Delsarte–Yudin bounds for 136 particles on the sphere S² with the logarithmic repulsion −ln r

N = 136 classical particles lie on the unit sphere in ℝ³, and r is the chord between two. The energy E sums −ln r over all 9180 pairs, and E₀ is its minimum.

Bounds are rounded outwards (lower ones down, upper ones up). Gaps come from the printed bounds, and shares of the gap are rounded so that they add up.

With t = x·y = 1 − r²/2, a pair has f(t) = −½ ln(2 − 2t). The zonal polynomials of S² are P₁ = t, P₂ = (3t² − 1)/2, P₃ = (5t³ − 3t)/2, P₄ = (35t⁴ − 30t² + 3)/8, P₅ = (63t⁵ − 70t³ + 15t)/8, P₆ = (231t⁶ − 315t⁴ + 105t² − 5)/16, … By the addition theorem, each structure factor S_k = 1 + (1/68) Σ_pairs P_k(t) is a sum of squares. For h = Σ c_k P_k,
E = 9248 c₀ − 68 h(1) + Σ_pairs (f − h) + 68 Σ_(k≥1) c_k S_k,
so E₀ ≥ 9248 c₀ − 68 h(1) if h ≤ f and c₁, c₂, … ≥ 0.

Where should h touch f? The uniform moments are ⟨t^j⟩ = 0, 1/3, 0, 1/5, 0, 1/7, 0, 1/9, 0, … If S₁ to S_m vanished, a particle's 135 partners would have Σ t^j = 136⟨t^j⟩ − 1 = −1, 133/3, −1, 131/5, −1, 129/7, −1, 127/9, −1, … up to j = m. Rule m, the Gauss or Radau quadrature for these sums, puts w partners at each root t of a polynomial. As f's derivatives are nonnegative, its Hermite interpolant there is an h ≤ f. Each has c_k ≥ 0, and proves E₀ ≥ 68 Σ w f. The last column is the rule's own 1 + Σ w P_(m+1)(t), which no real configuration can make negative. The table skips some m, and its entries are calculated from the unrounded t and w.
m | polynomial | t (w) | f(t) | lower bound | S_(m+1)
1 | 135t + 1 | −0.007 (135) | −0.3503 | −3216 | −66
2 | (t + 1)(201t − 65) | −1 (33.74), 0.323 (101.26) | −0.6931, −0.1512 | −2632 | −73
3 | 198t² + 3t − 65 | −0.581 (67.48), 0.565 (67.52) | −0.5755, 0.07013 | −2319 | −51
4 | (t + 1)(325t² − 124t − 65) | −1 (14.99), −0.295 (69.16), 0.677 (50.85) | −0.6931, −0.4760, 0.2184 | −2190 | −54
5 | 635t³ + 15t² − 375t − 3 | −0.776 (37.47), −0.008 (59.97), 0.761 (37.56) | −0.6339, −0.3506, 0.3686 | −2104 | −42
7 | 1050t⁴ + 35t³ − 885t² − 15t + 87 | −0.862 (23.45), −0.346 (43.97), 0.329 (43.98), 0.846 (23.6) | −0.6575, −0.4950, −0.1474, 0.5890 | −2024.0 | −37
14 | degree 8 | −1 (2.1), −0.889 (12.43), …, 0.449 (23.31), 0.748 (16.88), 0.935 (8.34) | −0.6931, −0.6646, …, −0.04869, 0.3428, 1.018 | −1961.25 | −25
20 | degree 11 | −1 (1.05), −0.944 (6.37), …, 0.641 (14.21), 0.824 (10.5), 0.946 (6.06) | −0.6931, −0.6789, …, 0.1659, 0.5220, 1.117 | −1957.042 | −4.1
21 | degree 11 | −0.983 (2.98), −0.909 (7.02), …, 0.644 (14.03), 0.825 (10.43), 0.947 (6.05) | −0.6889, −0.6700, …, 0.1693, 0.5237, 1.118 | −1957.030 | 13
At m = 22, the rule has a root outside (−1, 1). Rule 21 has S₂₃ = 20, S₂₄ = −14, S₂₅ = −3.5, S₂₆ = 1.8, S₂₇ = −2.5.

For an explicit h of degree 5, round the nodes to −0.8, −0.8, 0, 0, 0.8, 0.8 (doubled where h is tangent). Calculated unrounded and shown to 5 decimals, f's divided differences are
order 0: −0.64047, −0.64047, −0.34657, −0.34657, 0.45815, 0.45815
order 1: 0.27778, 0.36737, 0.5, 1.0059, 2.5
order 2: 0.11199, 0.16579, 0.63237, 1.86763
order 3: 0.06726, 0.29161, 1.54407
order 4: 0.14022, 0.78278
order 5: 0.4016
h = −0.64047 + 0.27778(t + 0.8) + 0.11199(t + 0.8)² + 0.06726(t + 0.8)²t + 0.14022(t + 0.8)²t² + 0.4016(t + 0.8)²t²(t − 0.8)
= −0.34657 + 0.5t + 0.10372t² + 0.03459t³ + 0.4615t⁴ + 0.4016t⁵
= −0.2197 + 0.69287 P₁ + 0.33286 P₂ + 0.19232 P₃ + 0.10549 P₄ + 0.051 P₅.
Here f − h = (t + 0.8)²t²(t − 0.8)² f⁽⁶⁾(ξ)/720 ≥ 0, h(1) = 1.15484 and E₀ ≥ −2111.

Rule 21 violates S₂₄ ≥ 0. Linear programs go further, with h ≤ f proved in interval arithmetic.
degree | k > 21 held at S_k ≈ 0 | nearest shells t (w) with w ≥ 0.01, uncertified | lower bound | next S_k ≤ −0.002 (k ≤ 52) | seconds
24 | 24 | 0.644 (14), 0.825 (10.42), 0.947 (6.05) | −1957.028 | S₂₅ = −16 | 0.1
25 | 24, 25 | 0.645 (13.89), 0.825 (10.39), 0.947 (6.05) | −1957.025 | S₂₆ = −15 | 0.1
26 | 24, 25, 26 | 0.648 (13.61), 0.825 (10.34), 0.947 (6.04) | −1957.020 | S₂₇ = −10 | 0.2
27 | 24, 25, 26, 27 | 0.652 (13.01), 0.826 (10.26), 0.947 (6.03) | −1957.014 | S₂₈ = −9.7 | 0.2
52 | 23, 24, 25, 26, 27, 28, 29, 30, 31, 32, 33, 34, 35, 36, 39, 40, 41, 42, 46, 47, 48, 49, 50, 51, 52 | 0.794 (5.59), 0.844 (5.68), 0.947 (5.89) | −1956.935 | – | 0.4

The best of 1000 numerical descents has, numerically, the point group T, 12 kinds of site and the Delaunay coordinations 5 (×12), 6 (×124), with t from −1 to 0.954. Its verified energy gives −1956.935 ≤ E₀ ≤ −1956.727. Random positions average −1773.1, so the correlation energy (the amount that the upper bound saves) is 183.6. Relative to the correlation energy, the gap is 686% at degree 1, 368% at 2, 197% at 3, 127% at 4, 80% at 5, 37% at 7, 2.5% at 14, 0.17% at 20, 0.17% at 21, 0.16% at 24, 0.16% at 25, 0.16% at 26, 0.16% at 27 and 0.11% at 52.

Of the remaining gap of 0.208, Σ (f − h) supplies 45.4% (all shares are uncertified, and from unrounded values). Here the trial's pairs are assigned to the relaxed optimum's nearest shell in t, for the first 7 of 24:
r | partners, relaxed | partners, trial | share of gap
0.325 | 5.89 | 5.91 | 41.6%
0.558 | 5.68 | 5.91 | 3.0%
0.642 | 5.59 | 5.47 | 0.4%
0.837 | 10.6 | 10.76 | 0.4%
0.942 | 5.12 | 5.38 | under 0.1%
1.070 | 4.25 | 4.06 | under 0.1%
1.109 | 9.84 | 9.88 | under 0.1%
The S_k supply 54.6%, with 28.4% from those that the next table leaves out. Forbidding P_k at degree 52 adds the last column to the relative gap. A 0 means zero within the solvers' tolerance.
k | c_k | relaxed S_k | trial S_k | share of gap | loss
1 | 0.739 | 0 | 0 | 0% | 1900%
2 | 0.398 | 0 | 0 | 0% | 574%
16 | 0.00458 | 0 | 0.035 | 5.2% | 1.2%
18 | 0.00137 | 0 | 0.12 | 5.6% | 0.35%
19 | 0.000581 | 0 | 0.063 | 1.2% | 0.16%
20 | 0.000162 | 0 | 0.43 | 2.3% | 0.021%
21 | 0 | 5.3 | 9.2 | 0% | 0
22 | 0 | 13 | 5.8 | 0% | 0
23 | 8.59×10⁻⁵ | 0 | 0.27 | 0.8% | 0.0084%
24 | 0.000200 | 0 | 1.7 | 11.1% | 0.028%

No slack term can exceed the gap, so a ground state has every r ≥ 0.13 (by interval bounds on the last f − h; the trial's least is 0.303) and S₁ ≤ 0.208/(68c₁) ≤ 0.0042, or |Σx| ≤ 0.76.